Stability against breakup of charges (+3, −2, −2, +3) of masses (10, 3, 1.5, 1) in a plane

Four point charges move in a continuous plane, with H = Σ pᵢ²/2mᵢ + Σᵢ<ⱼ qᵢqⱼ/rᵢⱼ and ħ = 1. Particles 1 to 4 have charges +3, −2, −2, +3 and masses 10, 3, 1.5, 1. E is the bottom of the spectrum, at zero total momentum. Labels such as 12 name groups of particles. Is there a bound state, and by how much?

All bounds are rounded outwards (lower ones down, upper ones up). Percentages come from the printed numbers and, except the first trial function's, are rounded down.

By the HVZ theorem the continuum starts at the lowest breakup into two fragments. A trial energy proves binding only against lower bounds on those. A fragment with no attraction counts as 0, and a pair with attraction −g/r and ν = 1/mᵢ + 1/mⱼ has −2g²/ν. Triples are bounded below by a verified local energy (Barta) or by their pairs. Upper bounds come from Gaussians or from their own breakups. Rounded outwards:
12: g = 6, ν = 13/30, energy [−166.154, −166.153]
13: g = 6, ν = 23/30, energy [−93.914, −93.913]
24: g = 6, ν = 4/3, energy −54
34: g = 6, ν = 5/3, energy −43.2
123: [−185.997, −185.126], at least 11% below its pair 12
124: [−166.393, −166.153], not shown to be below its pair 12
134: [−94.083, −93.913], not shown to be below its pair 13
234: [−68.490, −68.095], at least 26% below its pair 24

The breakups are:
fragments | their charges | energy
12 + 34 | +1, +1 | [−209.354, −209.353]
123 + 4 | −1, +3 | [−185.997, −185.126]
124 + 3 | +4, −2 | [−166.393, −166.153]
13 + 24 | +1, +1 | [−147.914, −147.913]
134 + 2 | +4, −2 | [−94.083, −93.913]
234 + 1 | −1, +3 | [−68.490, −68.095]
14 + 23 | +6, −4 | 0
The lowest is 12 + 34.

A first trial function is exp(−Σ aᵢⱼrᵢⱼ²), with a₁₂ = 300, a₁₃ = 0.65, a₂₄ = 0.21, a₃₄ = 20 and the rest zero. Its kinetic energy is Σaν ≈ (300 × 13/30 + 0.65 × 23/30 + 0.21 × 4/3 + 20 × 5/3) ≈ 164.1. Each ⟨1/r⟩ is √(2π/Ω), where Ω is the pair's resistance in a network of conductances aᵢⱼ: Ω₁₂ = 0.003332, Ω₁₃ = 1.166, Ω₁₄ = 1.191, Ω₂₃ = 1.168, Ω₂₄ = 1.193, Ω₃₄ = 0.04961. The potential energy is −6 × 43.42 − 6 × 2.321 + 9 × 2.297 + 4 × 2.319 − 6 × 2.295 − 6 × 11.25 ≈ −325.8. The total, about −161.7, is 23% short of −209.354.

Sums of such Gaussians, with every aᵢⱼ locally optimized as a random search adds terms, under a growing cap on their widths, give in ball arithmetic the upper bounds U. Margins are relative, and rounded down.
Gaussians | U | margin below −209.354 | seconds
1 | −163.4 | −22.0% | 0.09
3 | −197.5 | −5.67% | 0.3
8 | −207.5 | −0.886% | 0.8
20 | −208.894 | −0.220% | 1.7
60 | −209.144 | −0.101% | 3.3
200 | −209.277 | −0.0368% | 12

The best U stays 0.076 above the fragments' upper bound, with ⟨r₂₄⟩ = 17 in the last trial state. So no binding is found, though these bounds don't exclude it. A separate splitting of H into triples gives E ≥ −225.15, so the binding energy is at most 15.8.